Raising a lower bound a few operators at a time: one C–H σ bond and one C–S σ bond of the molecule CSC(=N)O with its C1–S bond stretched to 3.30 Å

The molecule C₂H₅NOS (SMILES CSC(=N)O, with its heavy atoms numbered from the left), with its C1–S bond stretched from 1.82 to 3.30 Å. Bond lengths in Å: C1–H6 1.09. We keep 4 electrons in 4 atom-centred combinations of RHF/6-31G orbitals, and freeze the other 44. They are 1 = sp(C1→H6), 2 = s(H6), 3 = p(C1→S), 4 = p(S→C1).

Let a_p and b_p remove an up and a down electron from orbital p, and E_pq = a_p†a_q + b_p†b_q. Then H = Σ h_pq E_pq + ½ Σ (pq|rs) (E_pq E_rs − δ_qr E_ps) is defined by these rounded integrals, with h_pq = h_qp and (pq|rs) = (qp|rs) = (rs|pq). Any others are set to zero. That can drop small repulsion integrals, apart from their mean field, which we add to h. With that and the rounding, this H is only a model of the active space. Energies are in millihartree.
h11 = −1646, h22 = −1346, h33 = −1478, h44 = −1031, h12 = −431, h13 = −61, h14 = 2, h23 = 28, h24 = −4, h34 = −26
(11|11) = 798, (11|22) = 495, (11|33) = 585, (11|44) = 179, (22|22) = 831, (22|33) = 360, (22|44) = 150, (33|33) = 595, (33|44) = 204, (44|44) = 460
(12|12) = 13, (13|13) = 62, (23|23) = 6, (34|34) = 4
(11|12) = 7, (11|13) = 6, (11|34) = −19, (22|12) = 26, (22|13) = −4, (22|23) = −24, (22|24) = −6, (22|34) = −6, (33|12) = −9, (33|13) = 17, (33|23) = 10, (33|34) = −12, (44|13) = 11, (44|23) = 6, (44|34) = −3
(12|23) = −3, (13|14) = −5, (13|23) = 2, (13|34) = 2

E₀ is the lowest energy of this finite-basis H for 4 electrons with total spin 0. ⟨H⟩ is linear in the moments γ_pq = ⟨E_pq⟩ and Γ(pq|rs) = ⟨E_pq E_rs⟩ − δ_qr γ_ps, the spin-free one- and two-electron reduced density matrices (RDMs). As H is real, we can take the state to be real, with γ_pq = γ_qp and Γ(pq|rs) = Γ(rs|pq) = Γ(qp|sr). Minimizing ⟨H⟩ over all values of the moments that meet a chosen set of necessary conditions is a semidefinite program, and gives a lower bound (the variational 2-RDM method, or bootstrap).

Our operators are the excitations E_pq, the triplet excitations M_pq = √6 b_p†a_q, the singlet pairs S_pq = b_q a_p + b_p a_q, the triplet pairs T_pq = √6 a_q a_p, the hole pairs S† and T†, and c_p = √2 a_p and c†. The square roots only clear fractions. Averaging a state over all directions of its spin leaves γ and Γ unchanged, so we always do so, for trial states too. Then γ and Γ determine the averages of our operators' products. Normal ordering gives
⟨E_pq†E_rs⟩ = δ_pr γ_qs + Γ(qp|rs)
⟨M_pq†M_rs⟩ = 3δ_pr γ_qs − Γ(qp|rs) − 2Γ(qs|rp)
⟨S_pq†S_rs⟩ = Γ(pr|qs) + Γ(ps|qr)
⟨T_pq†T_rs⟩ = Γ(pr|qs) − Γ(ps|qr)
For holes, add 2δ_pq w_rs + 2δ_rs w_pq − δ_ps w_rq − δ_rq w_ps to each Γ(pq|rs), where w = δ − γ.

The N-representability conditions that we impose are:
- Sum rules, two for the number of electrons and one for the total spin: Σ γ_pp = 4, Σ_r Γ(pq|rr) = 3γ_pq and Σ_r Γ(pr|rq) = 0.
- Box bounds: 0 ≤ γ_pp ≤ 2, 0 ≤ Γ(pp|qq) ≤ 4, and any other γ is within ±1 and Γ within ±2.
- ⟨A†A⟩ ≥ 0 for each single operator A above.
- The square O†O has ⟨O†O⟩ ≥ 0 for every real combination O of the operators in a chosen basis, so that their moment matrix ⟨A†B⟩ is positive semidefinite. It has a block for each type of operator, and the constant 1 counts as type E. Complete blocks give the P (S, T), Q (S†, T†) and G (E, M) conditions.

This H is small enough to diagonalize, so we do that first. To make a trial state, we take the main kets of the exact lowest state, and optimize and round their amplitudes. This trial state, which we don't normalize, gives an upper bound. In its kets, pq creates the singlet pair a_p†b_q† + a_q†b_p†, and pp creates a_p†b_p†.
ψ = 50|12 34⟩ + 46|11 34⟩ + 35|22 34⟩ + 34|11 44⟩ + 31|12 44⟩ + 19|22 44⟩ + 10|12 33⟩ + 9|11 33⟩ + 8|22 33⟩ − 5|11 24⟩ + 3|13 24⟩ + 3|14 22⟩ − 2|33 44⟩
Its energy is U ≈ −4306.405. The orbitals hold 1.13, 0.87, 0.84 and 1.16 electrons. By the gap we mean U minus the lower bound, and by a gain or loss a rise or fall of the lower bound. We also solve with complete blocks beforehand, and use that bound and E₀ to judge our progress and decide when to stop.

We start with the operators that come nearest to annihilating ψ, those whose ⟨A†A⟩ in ψ is under 0.2 times its average over all states with this number and spin:
Block M: M43
Block S: S33
Block S†: S44†
Block T: T12, T34
Block T†: T12†, T34†
The bound is then −5551.

At each step we look for single operators or small groups that would rule out the current minimizer, and shortlist them, mainly by cheap estimates that use ψ. We try each candidate by solving again, and keep the one that raises the bound most per operator. Those that we show or work through are picked afterwards: the winner, and a sample that favours large gains and violations. Choices are made before rounding, and ties or very near ties are broken arbitrarily. Gains, losses and computed bounds follow from the rounded gaps, so a very small gain or loss shows as zero. Moments, matrix entries, weights and other diagnostics are each rounded from unrounded values, so they can disagree in the last digits, or show as zero when small. Numbers are computed in floating point unless they are called proved. Proved bounds are rounded outwards, and the windows between them come from the printed numbers. By the minimizer we mean the optimal moments, taken near their analytic centre if they aren't unique.

In tables, O combines the new operators, and perhaps some already in the basis, so that its square has a negative average at the minimizer.

Steps 1 and 2, showing only what we keep:
step | gap | add | O | ⟨O†O⟩ | in ψ | gain
1 | 1245 | S11 | S11 + S33 | −8.0 | 1.1 | 124
2 | 1121 | S12†, S22†, S23† | S22† − 0.8 S23† + 0.7 S12† | −20 | 0.5 | 268

The dual solution is a certificate: it writes ⟨H⟩ as the bound plus nonnegative terms, such as weighted squares. A term's slack is its value in ψ, so the slacks add up to the gap and show where the bound, or ψ, falls short. In a tight certificate, an operator's square can therefore have a large weight only if the operator nearly annihilates ψ. A certificate's split into squares isn't unique, so squares that we quote in different places can come from different splits.

Step 3. The gap is 853. We try 37 candidates, and show 6.
Terms with most slack, taking at most one from each block: 62(1 − γ13) has 60; 24(2 − Γ(13|22)) has 47.
The off-diagonal moments that lower the minimizer's energy most, relative to ψ, are γ13 = 1 (0.03 in ψ; coefficient −122 in ⟨H⟩, counting every term with this moment), Γ(13|33) = −2 (0.00 in ψ; coefficient 34 in ⟨H⟩), γ23 = −1 (−0.04 in ψ; coefficient 56 in ⟨H⟩) and Γ(11|34) = 2 (0.79 in ψ; coefficient −38 in ⟨H⟩).
add | O | ⟨O†O⟩ | in ψ | gain
M44 | M43 − 0.8 M44 | −12 | 0.9 | 47
S13 | S11 − S13 | −8.0 | 1.4 | 44
S14 | S33 + 0.9 S14 | −6.4 | 0.67 | 8
S11† | S11† + 0.8 S12† | −8.3 | 0.01 | 63
S13† | S13† − S22† | −8.0 | 1.6 | 51
S33† | S22† + S33† | −8.0 | 1.8 | 47
We keep S11†, which puts a singlet pair into sp(C1→H6).

Step 4. The gap is 790. We try 36 candidates.
As a check, we then solve for each operator not yet in block M, with these gains: M11 → 28; M12 → 0; M13 → 3; M14 → 0; M21 → 0; M22 → 11; M23 → 0; M24 → 0; M31 → 8; M32 → 0; M33 → 27; M34 → 8; M41 → 2; M42 → 0; M44 → 46.
And for each not yet in block S: S12 → 33; S13 → 44; S14 → 8; S22 → 12; S23 → 39; S24 → 0; S34 → 49; S44 → 8.
And for each not yet in block S†: S13† → 65; S14† → 4; S24† → 23; S33† → 47; S34† → 67.
And for each not yet in block T: T13 → 0; T14 → 2; T23 → 17; T24 → 36.
And for each not yet in block T†: T13† → 36; T14† → 17; T23† → 2; T24† → 0.
The best of these is also the best of our candidates. We keep S34†, which puts a singlet pair into p(C1→S) and p(S→C1). To see why S44† and S34† go together, note that S44†|12 33⟩ = −S34†|12 34⟩. These kets have amplitudes 10 and 50 in ψ, so they cancel in S44† + 0.2 S34†. Its square averages to 0.00038 in ψ, against 0.069 for S44† alone. The new certificate has S34† in the square of S44† − 0.62 S11† + 0.13 S34†, with weight 32, and its cross terms with S34† supply all of the coefficient −10 of Γ(13|14) in ⟨H⟩.

Step 5. The gap is 723. We try 34 candidates, and show 11.
(a) The minimizer has γ24 = 1 (−0.03 in ψ; coefficient −8 in ⟨H⟩). For A = T34† and B = T23†,
⟨A†A⟩ = 6 − 3γ33 − 3γ44 + Γ(33|44) − Γ(34|43) = 0
⟨A†B⟩ = 3γ24 + Γ(23|34) − Γ(24|33) = 1.52, ⟨B†B⟩ = 6 − 3γ22 − 3γ33 + Γ(22|33) − Γ(23|32) = 3.00
So O = A − 0.4B has ⟨O†O⟩ = −0.74, against 0.39 in ψ.
Adding T23† would constrain γ13, Γ(13|22) and γ24, whose box-bound terms have slack 60 + 47 + 8 = 115. It gains 1.
(b) The minimizer has Γ(12|32) = 2 (−0.01 in ψ; coefficient −6 in ⟨H⟩), γ11 = 1.00, γ22 = 1.00, γ33 = 1.00, Γ(11|33) = 0, Γ(13|31) = 0 and Γ(22|22) = 0. For O = S13† − S22†,
⟨O†O⟩ = [2 − γ11 − γ33 + Γ(11|33) + Γ(13|31)] + [4 − 4γ22 + 2Γ(22|22)] − 4Γ(12|32) = 0.00 + 0.00 − 8.00 = −8.00, against 1.6 in ψ.
Adding S13† would constrain γ13, γ23, Γ(11|23), γ12 and 6 more, whose box-bound terms have slack 60 + 31 + 25 + 24 + 72 = 212. It gains 69.
Gains from other candidates: E11 and E44 → 95; M12 and M32 → 49; M13 → 2; M22 → 15; M31 → 7; S13 → 44; S24† → 28; S33† → 49; T23 → 17.
We keep S13†, which puts a singlet pair into sp(C1→H6) and p(C1→S). The new certificate has S13† in the square of S13† − 0.12 S11† − 0.11 S12† − 0.03 S22† + …, with weight 44, and its cross terms with S13† supply all of the coefficient −6 of Γ(12|32) in ⟨H⟩.

Step 6. The gap is 654. We try 32 candidates, and show 12.
(a) The minimizer has Γ(13|33) = −1.99 (0.00 in ψ; coefficient 34 in ⟨H⟩), γ13 = 1 (0.03 in ψ; coefficient −122 in ⟨H⟩), γ11 = 1.02, γ33 = 0.99, Γ(11|33) = 0.03, Γ(13|31) = 0.01 and Γ(33|33) = 0.03. For O = S13† + S33†,
⟨O†O⟩ = [2 − γ11 − γ33 + Γ(11|33) + Γ(13|31)] + [4 − 4γ33 + 2Γ(33|33)] + 2[2Γ(13|33) − 2γ13] = 0.03 + 0.10 − 11.96 = −11.83, against 1.0 in ψ.
Adding S33† would constrain γ13, γ34, Γ(23|23), Γ(34|34) and 3 more, whose box-bound terms have slack 47 + 22 + 12 + 8 + 19 = 108. It gains 68.
(b) For O = S13 + S33,
⟨O†O⟩ = [Γ(11|33) + Γ(13|31)] + 2Γ(33|33) + 4Γ(13|33) = 0.04 + 0.06 − 7.96 = −7.86, against 0.49 in ψ.
Adding S13 gains 83.
(c) The minimizer has Γ(12|24) = 2 (−0.04 in ψ; coefficient 0 in ⟨H⟩), Γ(14|22) = −2 (0.03 in ψ; coefficient 0 in ⟨H⟩), Γ(11|22) = 0.94, Γ(12|21) = 0.94, Γ(22|44) = 0.03 and Γ(24|42) = 0.03. For O = T12 − T24,
⟨O†O⟩ = [Γ(11|22) − Γ(12|21)] + [Γ(22|44) − Γ(24|42)] − 2[Γ(12|24) − Γ(14|22)] = 0.00 + 0.00 − 8.00 = −8.00, against 1.7 in ψ.
Adding T24 would constrain Γ(24|43), Γ(12|24), Γ(14|22) and Γ(23|44), whose box-bound terms have slack 20 + 4 + 4 + 4 = 32. It gains 17.
Gains from other candidates: E11 and E44 → 90; E13, E22 and E33 → 141; M23, M31 and M33 → 43; M41 → 7; S14 → 7; S44 → 8; S24† → 33; T13 → 4; T23 → 24.
We keep S13, which takes a singlet pair from sp(C1→H6) and p(C1→S).

Step 7. The gap is 571. We try 30 candidates, and show 12.
Slack in each block or other part of the certificate, leaving out any that rounds to zero: box bounds 294, single operators 157, S 42, S† 78.
(a) The minimizer has Γ(22|33) = 1.92 (0.75 in ψ), γ22 = 0.96, γ33 = 0.96, Γ(22|22) = 0 and Γ(33|33) = 0.21. For O = E22 − 0.9 E33,
⟨O†O⟩ = [γ22 + Γ(22|22)] + 0.81[γ33 + Γ(33|33)] − 1.8Γ(22|33) = 0.96 + 0.95 − 3.46 = −1.55, against 0.52 in ψ.
Adding E22 and E33 gains 69.
(b) The minimizer has Γ(13|22) = 2 (0.04 in ψ; coefficient −8 in ⟨H⟩), Γ(12|23) = −2 (−0.06 in ψ; coefficient −6 in ⟨H⟩), Γ(11|22) = 0.53, Γ(12|21) = 0.53 and Γ(23|32) = −0.96. For O = T12 + 0.7 T23,
⟨O†O⟩ = [Γ(11|22) − Γ(12|21)] + 0.49[Γ(22|33) − Γ(23|32)] + 1.4[Γ(12|23) − Γ(13|22)] = 0.00 + 1.41 − 5.60 = −4.19, against 0.40 in ψ.
Adding T23 would constrain Γ(13|22) and Γ(12|23), whose box-bound terms have slack 42 + 5 = 47. It gains 31.
(c) The minimizer has Γ(13|23) = −2 (−0.01 in ψ; coefficient 4 in ⟨H⟩). For O = S33 + 0.9 S12,
⟨O†O⟩ = 2Γ(33|33) + 0.81[Γ(11|22) + Γ(12|21)] + 3.6Γ(13|23) = 0.42 + 0.86 − 7.20 = −5.92, against 1.0 in ψ.
Adding S12 would constrain Γ(13|23), whose box-bound term has slack 8. It gains 36.
Gains from other candidates: E11 and E44 → 62; M22 → 9; M23 → 1; M31 → 5; S14† → 2; S24† → 29; S33† → 42; T13 → 4; T14† → 31.
We keep S33†, which puts a singlet pair into p(C1→S). The new certificate has S33† in the square of S33† + 0.85 S13† + 0.82 S11† + 0.13 S22† + …, with weight 12, and its cross terms with S33† supply −40 of the coefficient −122 of γ13 in ⟨H⟩.

Step 8. The gap is 529. We try 31 candidates, and show 9.
Off the diagonal, the energy is lowered most by γ23 = −1 (−0.04 in ψ; coefficient 56 in ⟨H⟩), Γ(11|34) = 2 (0.79 in ψ; coefficient −38 in ⟨H⟩) and Γ(13|44) = −1.80 (0.03 in ψ; coefficient 22 in ⟨H⟩).
The minimizer has Γ(23|33) = −0.90 (0.00 in ψ; coefficient 20 in ⟨H⟩), Γ(22|33) = 1.93, Γ(23|32) = −0.96 and Γ(33|33) = 0.01. For O = S33 + 0.8 S23,
⟨O†O⟩ = 2Γ(33|33) + 0.64[Γ(22|33) + Γ(23|32)] + 3.2Γ(23|33) = 0.02 + 0.62 − 2.88 = −2.24, against 0.34 in ψ.
Adding S23 would constrain Γ(12|33), whose box-bound term has slack 26. It gains 15.
Other candidates:
add | O | ⟨O†O⟩ | in ψ | gain
E11, E44 | E11 − E44 | −1.9 | 0.53 | 95
M22 | M43 − 0.8 M22 | −6.3 | 1.3 | 21
M23 | M23 + M43 | −4.8 | 1.5 | 1
M31, M41, M42 | M41 − 0.7 M42 + 0.5 M31 | −8.9 | 0.29 | 144
S12 | S11 − 0.7 S12 | −1.6 | 0.10 | 45
S24† | S24† + 0.9 S23† | −6.6 | 0.30 | 59
T14† | T34† + 0.7 T14† | −4.2 | 0.40 | 32
T24† | T12† − T24† | −4.0 | 1.4 | 2
We keep S24†, which puts a singlet pair into s(H6) and p(S→C1).

Step 9. The gap is 470. We try 31 candidates, and show 10.
Terms with most slack: the square of S22† + 0.38 S13† − 0.34 S23† + 0.34 S11† + … with weight 35 has 51; 20(2 − Γ(13|22)) has 39; the square of M14 with weight 24 has 34.
The minimizer has Γ(33|34) = 0.58 (0.17 in ψ; coefficient −24 in ⟨H⟩), γ33 = 0.95, Γ(33|33) = 0.15, Γ(33|44) = 0.71 and Γ(34|43) = 0.71. For O = M43 + 0.6 M33,
⟨O†O⟩ = [3γ33 − 2Γ(33|44) − Γ(34|43)] + 0.36[3γ33 − 3Γ(33|33)] − 3.6Γ(33|34) = 0.72 + 0.86 − 2.09 = −0.51, against 0.38 in ψ.
Adding M33 gains 4.
Other candidates:
add | O | ⟨O†O⟩ | in ψ | gain
E11, E44 | E11 − E44 | −1.8 | 0.53 | 81
M23 | M23 + 0.5 M43 | −0.25 | 1.4 | 0
M41, M42 | M41 − 0.8 M42 | −6.3 | 0.13 | 106
S22 | S22 − 0.6 S33 | −0.22 | 0.61 | 5
S14† | S33† + 0.9 S14† | −5.9 | 1.1 | 61
T23 | T12 + 0.7 T23 | −4.2 | 0.40 | 37
T24 | T12 − T24 | −8.0 | 1.7 | 32
T13† | T13† + T34† | −8.0 | 1.7 | 32
T24† | T12† − T24† | −7.6 | 1.4 | 11
We keep S14†, which puts a singlet pair into sp(C1→H6) and p(S→C1). The operator S14† + 0.9 S24† puts an electron into the bonding combination of sp(C1→H6) and s(H6), φ1 + 0.9φ2 (where φ_p is orbital p), which already holds 1.98 electrons. So its square averages to only 0.017 in ψ, against 0.42 for S14† alone. The new certificate has S14† in the square of S14† + 0.77 S24† − 0.18 S34† + 0.018 S33† + …, with weight 57, and its cross terms with S14† supply all of the coefficient 4 of Γ(13|43) in ⟨H⟩.

Step 10. The gap is 409. We try 23 candidates, and show 13.
(a) The minimizer has Γ(13|22) = 2 (0.04 in ψ; coefficient −8 in ⟨H⟩), Γ(12|23) = −2 (−0.06 in ψ; coefficient −6 in ⟨H⟩), Γ(11|22) = 0.28, Γ(12|21) = 0.28, Γ(22|33) = 1.84 and Γ(23|32) = −0.92. For O = T12 + 0.7 T23,
⟨O†O⟩ = [Γ(11|22) − Γ(12|21)] + 0.49[Γ(22|33) − Γ(23|32)] + 1.4[Γ(12|23) − Γ(13|22)] = 0.00 + 1.35 − 5.60 = −4.25, against 0.40 in ψ.
Adding T23 gains 45.
(b) The minimizer has Γ(11|12) = 0.73 (0.56 in ψ; coefficient 14 in ⟨H⟩) and Γ(11|11) = 0.29 (0.55 in ψ). For O = S11 − S12,
⟨O†O⟩ = 2Γ(11|11) + [Γ(11|22) + Γ(12|21)] − 4Γ(11|12) = 0.58 + 0.56 − 2.92 = −1.78, against 0.01 in ψ.
Adding S12 gains 59.
(c) The minimizer has Γ(14|43) = 1.54 (0.04 in ψ; coefficient 0 in ⟨H⟩) and Γ(13|44) = −1.17 (0.03 in ψ; coefficient 22 in ⟨H⟩). For A = T34† and B = T14†,
⟨A†A⟩ = 6 − 3γ33 − 3γ44 + Γ(33|44) − Γ(34|43) = 0
⟨A†B⟩ = −3γ13 + Γ(13|44) − Γ(14|43) = −4, ⟨B†B⟩ = 6 − 3γ11 − 3γ44 + Γ(11|44) − Γ(14|41) = 2.76
So O = A + 0.7B has ⟨O†O⟩ = −4.2, against 0.40 in ψ.
Adding T14† gains 45.
Gains from other candidates: E13, E23 and E44 → 59; M32 → 3; M41 and M42 → 101; T13 → 15; T13 and T23 → 96; T24 → 29; T13† → 29; T14† and T24† → 96; T23† → 19; T24† → 15.
We keep S12, which takes a singlet pair from sp(C1→H6) and s(H6). The operator S12 − 0.9 S11 takes an electron from the antibonding combination of s(H6) and sp(C1→H6), φ2 − 0.9φ1, which holds only 0.02 electrons. So its square averages to only 0.027 in ψ, against 1.2 for S12 alone. The new certificate has S12 in the square of S11 − 0.82 S12 − 0.25 S13 + 0.15 S33, with weight 67.

Step 11. The gap is 350. We try 24 candidates, and show 6.
Off the diagonal, the energy is lowered most by Γ(11|34) = 2 (0.79 in ψ; coefficient −38 in ⟨H⟩), Γ(13|44) = −1.46 (0.03 in ψ; coefficient 22 in ⟨H⟩) and γ12 = 1 (0.970 in ψ; coefficient −862 in ⟨H⟩).
The minimizer has Γ(12|24) = 2 (−0.04 in ψ; coefficient 0 in ⟨H⟩), Γ(12|14) = −0.29 (0.01 in ψ; coefficient 0 in ⟨H⟩), Γ(11|11) = 0.36, Γ(11|12) = 0.42, Γ(11|22) = 0.49, Γ(12|21) = 0.49, Γ(14|22) = −1.85, Γ(22|44) = 0.41 and Γ(24|42) = 0.41. For O = S11 − 0.7 S12 + 0.6 S24,
⟨O†O⟩ = 2Γ(11|11) + 0.49[Γ(11|22) + Γ(12|21)] + 0.36[Γ(22|44) + Γ(24|42)] − 2.8Γ(11|12) + 2.4Γ(12|14) − 0.84[Γ(12|24) + Γ(14|22)] = 0.72 + 0.48 + 0.30 − 1.18 − 0.70 − 0.13 = −0.51, against 0.29 in ψ.
Adding S24 would constrain Γ(12|24), whose box-bound term has slack 8. It gains 4.
Other candidates:
add | O | ⟨O†O⟩ | in ψ | gain
S22 | S22 − 0.7 S12 | −1.4 | <0.01 | 117
T14 | T34 + 0.7 T14 | −2.6 | 0.95 | 21
T13† | T13† + T34† | −7.7 | 1.7 | 30
T14† | T34† + 0.7 T14† | −4.1 | 0.40 | 42
T14†, T24† | T34† + 0.9 T24† + 0.8 T14† | −15 | 0.1 | 93
We keep S22, which takes a singlet pair from s(H6). The operator S22 − 0.9 S12 takes an electron from the antibonding combination of s(H6) and sp(C1→H6), φ2 − 0.9φ1, which holds only 0.02 electrons. So its square averages to only 0.047 in ψ, against 0.58 for S22 alone. The new certificate has S22 in the square of S22 − 0.42 S11 − 0.34 S12 + 0.14 S13 + …, with weight 145.

Step 12. The gap is 233.1. We try 28 candidates, and show 12.
Terms with most slack: the square of E32 with weight 90 has 48; 18(2 + Γ(12|23)) has 36.
(a) The minimizer has Γ(13|22) = 2 (0.04 in ψ; coefficient −8 in ⟨H⟩), Γ(12|23) = −2 (−0.06 in ψ; coefficient −6 in ⟨H⟩), Γ(11|22) = 0.59, Γ(12|21) = 0.59, Γ(22|33) = 1.59 and Γ(23|32) = −0.92. For O = T12 + 0.7 T23,
⟨O†O⟩ = [Γ(11|22) − Γ(12|21)] + 0.49[Γ(22|33) − Γ(23|32)] + 1.4[Γ(12|23) − Γ(13|22)] = 0.00 + 1.23 − 5.60 = −4.37, against 0.40 in ψ.
Adding T23 would constrain Γ(12|23) and Γ(13|22), whose box-bound terms have slack 36 + 11 = 47. It gains 39.4.
(b) The minimizer has Γ(14|33) = 1.57 (0.00 in ψ; coefficient 0 in ⟨H⟩), γ33 = 0.92, Γ(11|33) = 0.26, Γ(13|31) = 0.02, Γ(13|34) = −1.65, Γ(33|44) = 0.88 and Γ(34|43) = 0.86. For O = M43 + 0.5 M13,
⟨O†O⟩ = [3γ33 − 2Γ(33|44) − Γ(34|43)] + 0.25[3γ33 − 2Γ(11|33) − Γ(13|31)] − [Γ(13|34) + 2Γ(14|33)] = 0.14 + 0.56 − 1.49 = −0.79, against 0.40 in ψ.
Adding M13 gains 2.9.
(c) The minimizer has Γ(13|34) = −1.65 (0.00 in ψ; coefficient 4 in ⟨H⟩) and Γ(14|33) = 1.57 (0.00 in ψ; coefficient 0 in ⟨H⟩). For A = T13† and B = T34†,
⟨A†A⟩ = 6 − 3γ11 − 3γ33 + Γ(11|33) − Γ(13|31) = 0.26
⟨A†B⟩ = 3γ14 + Γ(13|34) − Γ(14|33) = −3.96, ⟨B†B⟩ = 6 − 3γ33 − 3γ44 + Γ(33|44) − Γ(34|43) = 0
So O = A + B has ⟨O†O⟩ = −7.7, against 1.7 in ψ.
Adding T13† gains 30.8.
Gains from other candidates: E13 and E23 → 30.5; E31 and E41 → 25.8; E41 and E42 → 29.5; M41 → 25.4; T13 → 26.9; T14 → 32.3; T24 → 30.8; T14† → 39.4; T23† → 32.3.
We keep T23, which takes a triplet pair from s(H6) and p(C1→S). The new certificate has T23 in the square of T12 + 0.32 T23, with weight 19.

Step 13. The gap is 193.7. We try 29 candidates, and show 11.
Slack by part: box bounds 77, single operators 82, S 3, S† 31, T 1.
(a) The minimizer has Γ(22|24) = 0.19 (−0.01 in ψ; coefficient −12 in ⟨H⟩), Γ(22|44) = 0.17 (0.99 in ψ), Γ(12|14) = −0.12 (0.01 in ψ; coefficient 0 in ⟨H⟩), Γ(11|11) = 0.46, Γ(12|12) = 0.37, Γ(22|22) = 0.31 and Γ(24|42) = 0.15. For O = S22 − 0.9 S24 − 0.8 S11,
⟨O†O⟩ = 2Γ(22|22) + 0.81[Γ(22|44) + Γ(24|42)] + 1.28Γ(11|11) − 3.6Γ(22|24) − 3.2Γ(12|12) + 2.88Γ(12|14) = 0.62 + 0.26 + 0.59 − 0.68 − 1.18 − 0.35 = −0.74, against 0.45 in ψ.
Adding S24 gains 4.2.
(b) The minimizer has Γ(12|31) = −1.81 (0.05 in ψ; coefficient 0 in ⟨H⟩), Γ(11|23) = 1.79 (−0.06 in ψ; coefficient 0 in ⟨H⟩), Γ(11|22) = 0.73, Γ(11|33) = 0.15, Γ(12|21) = 0.47 and Γ(13|31) = 0.15. For O = T12 − T13,
⟨O†O⟩ = [Γ(11|22) − Γ(12|21)] + [Γ(11|33) − Γ(13|31)] − 2[Γ(11|23) − Γ(12|31)] = 0.26 + 0.00 − 7.20 = −6.94, against 1.7 in ψ.
Adding T13 gains 62.2.
(c) The minimizer has Γ(13|34) = −1.67 (0.00 in ψ; coefficient 4 in ⟨H⟩) and Γ(14|33) = 1.56 (0.00 in ψ; coefficient 0 in ⟨H⟩). For A = T13† and B = T34†,
⟨A†A⟩ = 6 − 3γ11 − 3γ33 + Γ(11|33) − Γ(13|31) = 0.02
⟨A†B⟩ = 3γ14 + Γ(13|34) − Γ(14|33) = −3.99, ⟨B†B⟩ = 6 − 3γ33 − 3γ44 + Γ(33|44) − Γ(34|43) = 0.26
So O = A + B has ⟨O†O⟩ = −7.7, against 1.7 in ψ.
Adding T13† gains 30.5.
Gains from other candidates: E13 and E23 → 29.5; M11 → 12.9; M12 → 0.0; M13 → 3.8; S14 → 2.1; S23 → 1.7; T14 → 0.1; T24 → 40.1.
We keep T13, which takes a triplet pair from sp(C1→H6) and p(C1→S).

If a square averages to −v at the minimizer, forcing it up to zero should raise the bound by about kv²/2, where k is its stiffness. A new operator often gains more than that, since it allows other squares too. One extra solve gives the stiffness of every square: 1/k = gᵀ(∇²Φ)⁻¹g, where g is the gradient of that average with respect to the independent moments, and Φ = −μ Σ log det is the interior-point solver's barrier, summed over the blocks and scalar inequalities, at the central path's point with μ = gap/200. These estimates can be a poor guide, so we leave them out at steps where box bounds account for much of the gap.

Step 14. The gap is 131.5. We try 23 candidates, and show 8.
Slack by part: box bounds 19, single operators 58, S 4, S† 34, T 17.
Terms with most slack: the square of E32 with weight 107 has 58; 16(2 − Γ(11|34)) has 19.
Off the diagonal, the energy is lowered most by Γ(11|34) = 2 (0.79 in ψ; coefficient −38 in ⟨H⟩), γ13 = 0.09 (0.03 in ψ; coefficient −122 in ⟨H⟩) and γ23 = −0.16 (−0.04 in ψ; coefficient 56 in ⟨H⟩).
add | lowest eigenvector of the enlarged matrix | eigenvalue −v | eigenvector's square in ψ | k | kv²/2 | gain
E31, E41 | 0.8 E41 + 0.6 E31 | −1.3 | 0.17 | 140 | 118 | 22.5
M11 | 0.9 M43 − 0.5 M11 | −0.75 | 0.51 | 43 | 12 | 8.5
M21 | 0.9 M43 + 0.5 M21 | −0.35 | 0.42 | 1.0 | 0.1 | 0.0
M31, M41 | 0.8 M41 + 0.5 M31 + 0.08 M43 | −0.90 | 0.48 | 99 | 40 | 14.9
S34 | 0.6 S12 − 0.4 S22 − 0.4 S33 + 0.4 S34 + … | −0.36 | 0.16 | 17 | 1.1 | 1.9
T14 | 0.8 T13 − 0.6 T14 + 0.2 T12 − 0.09 T23 + … | −2.6 | 0.39 | 11 | 37 | 27.4
T24 | 0.8 T24 − 0.4 T12 + 0.4 T23 + 0.3 T34 + … | −1.6 | 1.2 | 2.3 | 2.9 | 10.7
T23†, T24† | 0.8 T24† + 0.6 T23† − 0.2 T34† + 0.03 T12† | −2.6 | 0.44 | 30 | 101 | 27.4
We keep T14, which takes a triplet pair from sp(C1→H6) and p(S→C1). The new certificate has T14 in the square of T13 + 0.55 T12 − 0.25 T14 + 0.15 T34, with weight 16, and its cross terms with T14 supply −8.0 of the coefficient −38 of Γ(11|34) in ⟨H⟩.

Step 15. The gap is 104.1. We try 23 candidates, and show 10.
add | eigenvector | −v | in ψ | k | kv²/2 | gain
E11, E33, E44 | 0.7 E44 − 0.6 E11 − 0.3 E33 | −0.64 | 0.31 | 250 | 51 | 40.0
E11, E44 | 0.7 E44 − 0.7 E11 | −0.46 | 0.26 | 210 | 22 | 14.6
E31, E32 | 0.9 E32 − 0.5 E31 | −0.48 | 0.081 | 180 | 21 | 40.1
M14, M24 | 0.9 M14 + 0.5 M24 + … | −0.46 | 0.13 | 92 | 10 | 9.8
S23 | 0.6 S23 − 0.5 S13 − 0.5 S11 + 0.3 S12 + … | −0.30 | 0.014 | 56 | 2.5 | 3.7
S24 | 0.6 S24 − 0.5 S22 + 0.5 S11 − 0.4 S13 + … | −0.33 | 0.085 | 65 | 3.5 | 3.3
S34, S44 | 0.6 S44 − 0.5 S34 − 0.4 S12 + 0.3 S11 + … | −0.60 | 0.008 | 15 | 2.7 | 5.5
T24 | 0.8 T24 − 0.4 T12 − 0.3 T14 − 0.2 T23 + … | −1.6 | 0.26 | 1.2 | 1.5 | 40.2
T13† | 0.7 T13† + 0.7 T34† − 0.3 T12† | −0.78 | 0.76 | 10 | 3.0 | 3.1
T13†, T23† | 0.8 T13† + 0.4 T34† + 0.4 T23† − 0.1 T12† | −1.4 | 0.22 | 15 | 15 | 37.7
We keep T24, which takes a triplet pair from s(H6) and p(S→C1). The operator T24 − 0.9 T14 takes an electron from the antibonding combination of s(H6) and sp(C1→H6), φ2 − 0.9φ1, which holds only 0.02 electrons. So its square averages to only 0.063 in ψ, against 1.5 for T24 alone. The new certificate has T24 in the square of T24 − 0.64 T14 + 0.06 T34 − 0.04 T12 + …, with weight 69, and its cross terms with T24 supply 8.4 of the coefficient 12 of Γ(23|44) in ⟨H⟩.

Step 16. The gap is 63.9. We try 22 candidates, and show 10.
(a) The minimizer has Γ(12|33) = 1.06 (0.82 in ψ; coefficient −18 in ⟨H⟩), Γ(11|33) = 0.66 (0.93 in ψ), Γ(23|32) = −0.71 (−0.33 in ψ; coefficient 6 in ⟨H⟩), Γ(13|31) = −0.45, Γ(13|32) = −0.39 and Γ(22|33) = 1.20. For O = S13 − 0.8 S23,
⟨O†O⟩ = [Γ(11|33) + Γ(13|31)] + 0.64[Γ(22|33) + Γ(23|32)] − 1.6[Γ(12|33) + Γ(13|32)] = 0.21 + 0.31 − 1.07 = −0.55, against 0.028 in ψ.
Adding S23 would give the enlarged matrix the lowest eigenvalue −0.34, whose eigenvector's square has stiffness 150, which suggests a gain of 8.7. It gains 10.1.
(b) The minimizer has Γ(44|44) = 0 (0.34 in ψ), Γ(33|44) = 0.82, Γ(34|43) = 0.82 and Γ(34|44) = 0.59. For O = S44 − 0.5 S34,
⟨O†O⟩ = 2Γ(44|44) + 0.25[Γ(33|44) + Γ(34|43)] − 2Γ(34|44) = 0.00 + 0.41 − 1.18 = −0.77, against 0.044 in ψ.
Adding S34 and S44 would give eigenvalue −0.71 and stiffness 41, so we expect 10. They gain 20.7, and separately they gain 1.4 and 0.4.
Gains from other candidates: E11, E43 and E44 → 27.9; E11 and E44 → 13.4; E12, E22 and E33 → 0.9; M13 and M23 → 0.3; M33 and M34 → 10.2; M34 and M44 → 10.4; S14 → 0.2; S44 → 0.4.
We keep S34 and S44. Note that S44|12 44⟩ = S34|12 34⟩. These kets have amplitudes 31 and 50 in ψ, so they cancel in S44 − 0.62 S34. Its square averages to 0.0088 in ψ, against 0.69 for S44 alone. The new certificate has S34 in the square of S44 − 0.63 S34 + 0.2 S33 + 0.08 S22 + …, with weight 32, and its cross terms with S34 supply −16 of the coefficient −24 of Γ(33|34) in ⟨H⟩.

Step 17. The gap is 43.2. We try 19 candidates, and show 7.
Slack by part: S 1.9, S† 15.4, T 25.9.
Off the diagonal, the energy is lowered most by Γ(22|23) = 0.04 (−0.02 in ψ; coefficient −48 in ⟨H⟩) and Γ(12|22) = 0.380 (0.408 in ψ; coefficient 52 in ⟨H⟩).
add | eigenvector | −v | in ψ | k | kv²/2 | gain
E11, E12, E22, E33 | 0.6 E33 − 0.5 E22 − 0.4 E12 + 0.3 E11 | −0.32 | 0.12 | 440 | 23 | 27.2
E12, E22, E33 | 0.8 E33 − 0.6 E22 − 0.2 E12 | −0.23 | 0.14 | 350 | 9.3 | 8.8
M31, M32, M44 | 0.6 M32 + 0.6 M43 − 0.4 M31 − 0.2 M44 | −0.24 | 0.049 | 11 | 0.3 | 0.5
M32, M41, M42, M44 | 0.6 M43 + 0.6 M41 − 0.4 M42 + 0.2 M32 + … | −0.20 | 0.074 | 8.9 | 0.2 | 0.5
S14 | 0.8 S33 − 0.3 S13 − 0.3 S34 + 0.3 S14 + … | −0.044 | 0.027 | 82 | 0.1 | 0.4
S14, S24 | 0.6 S33 − 0.6 S24 + 0.4 S14 − 0.3 S34 + … | −0.17 | 0.010 | 22 | 0.3 | 0.5
S23 | 0.5 S12 − 0.5 S13 + 0.5 S23 − 0.4 S22 + … | −0.11 | 0.015 | 35 | 0.2 | 0.4
We keep E11, E12, E22 and E33. The operator E11 − 1.1 E12 takes an electron from the antibonding combination of sp(C1→H6) and s(H6), φ1 − 1.1φ2, which holds only 0.02 electrons. So its square averages to only 0.060 in ψ, against 1.7 for E11 alone. The new certificate has E11 in the square of E12 − 0.83 E11 − 0.6 E33 + 0.53 E22, with weight 77.

Step 18. The gap is 16.03. We try 25 candidates.
Terms with most slack: the square of E12 − 0.83 E11 − 0.6 E33 + 0.53 E22 with weight 77 has 6.6; the square of S13† + 0.79 S23† − 0.66 S12† − 0.52 S22† + … with weight 69 has 2.7.
Off the diagonal, the energy is lowered most by Γ(11|34) = 0.91 (0.79 in ψ; coefficient −38 in ⟨H⟩), Γ(22|23) = 0.02 (−0.02 in ψ; coefficient −48 in ⟨H⟩) and γ34 = 0.718 (0.691 in ψ; coefficient −52 in ⟨H⟩).
As a check, we then solve for each operator not yet in block E, with these gains: the constant → 0.03; E13 → 0.29; E14 → 0.03; E21 → 8.20; E23 → 0.18; E24 → 0.03; E31 → 0.01; E32 → 0.03; E34 → 1.98; E41 → 0.01; E42 → 0.08; E43 → 1.71; E44 → 0.03.
And for each not yet in block M: M11 → 0.00; M12 → 0.00; M13 → 0.00; M14 → 0.00; M21 → 0.00; M22 → 0.00; M23 → 0.00; M24 → 0.00; M31 → 0.00; M32 → 0.00; M33 → 0.13; M34 → 0.15; M41 → 0.00; M42 → 0.00; M44 → 0.17.
And for each not yet in block S: S14 → 0.25; S23 → 0.29; S24 → 0.14.
The best of these is also the best of our candidates. We keep E21, which moves an electron from sp(C1→H6) to s(H6). Note that E22|22 34⟩ = E21|12 34⟩. These kets have amplitudes 35 and 50 in ψ, so they cancel in E22 − 0.7 E21. Its square averages to 0.066 in ψ, against 1.2 for E22 alone. The new certificate has E21 in the square of E22 + 0.8 E12 − 0.71 E11 − 0.58 E21 + …, with weight 121, and its cross terms with E21 supply −139 of the coefficient −862 of γ12 in ⟨H⟩.

With 24 operators added, the bound is −4314.24 and the gap is 7.83. We stop here to keep the program small.

To judge what completing one block would gain, we can add up kv²/2 over the negative eigenvectors that it would have at the last minimizer:
block | lowest eigenvalue | Σ kv²/2 | gain
E | −0.17 | 1.9 | 3.59
M | −0.53 | 1.2 | 2.15
S | −0.22 | 0.86 | 1.30
T† | 0 | 0 | 0.00
Completing every block, which gives all of P, Q and G, would leave a gap of 2.520. Adding the T1 and T2 conditions as well, ⟨O†O + OO†⟩ ≥ 0 for every cubic O, would leave 0.311.

To see which of the first 17 choices still matter, we take each out of the final basis in turn:
operators | gain when added | loss if removed now
S11 | 124 | 5.39
S12†, S22†, S23† | 268 | 333
S11† | 63 | 97.0
S34† | 67 | 85.1
S13† | 69 | 39.4
S13 | 83 | 5.87
S33† | 42 | 29.2
S24† | 59 | 59.8
S14† | 61 | 29.7
S12 | 59 | 13.64
S22 | 117 | 4.24
T23 | 39.4 | 15.12
T13 | 62.2 | 20.07
T14 | 27.4 | 23.6
T24 | 40.2 | 6.00
S34, S44 | 20.7 | 24.6
E11, E12, E22, E33 | 27.2 | 35.4

The sum-of-squares certificate for the conditions that we chose, rounded to rational numbers and verified in exact arithmetic, proves E₀ ≥ −4314.24. These are some of its main squares:
weight | operator | slack
136 | S12† + 0.66 S11† + 0.59 S22† + 0.06 S33† + … | 0.6
121 | E22 + 0.8 E12 − 0.71 E11 − 0.58 E21 + … | 0.7
84 | S13† + 0.78 S23† − 0.14 S22† + 0.08 S11† + … | 2.0
77 | S24† + 0.84 S14† + 0.06 S23† + … | 1.3
53 | S22 − 0.39 S11 − 0.3 S12 + 0.21 S13 + … | 0.5
30 | S44 − 0.67 S34 + 0.11 S33 + 0.07 S13 + … | 0.3

With the trial state, we have proved −4314.24 ≤ E₀ ≤ −4306.40, a window of 7.84. Our earlier diagonalization gave E₀ ≈ −4306.72, so the lower bound is off by 7.52 and the upper by 0.32.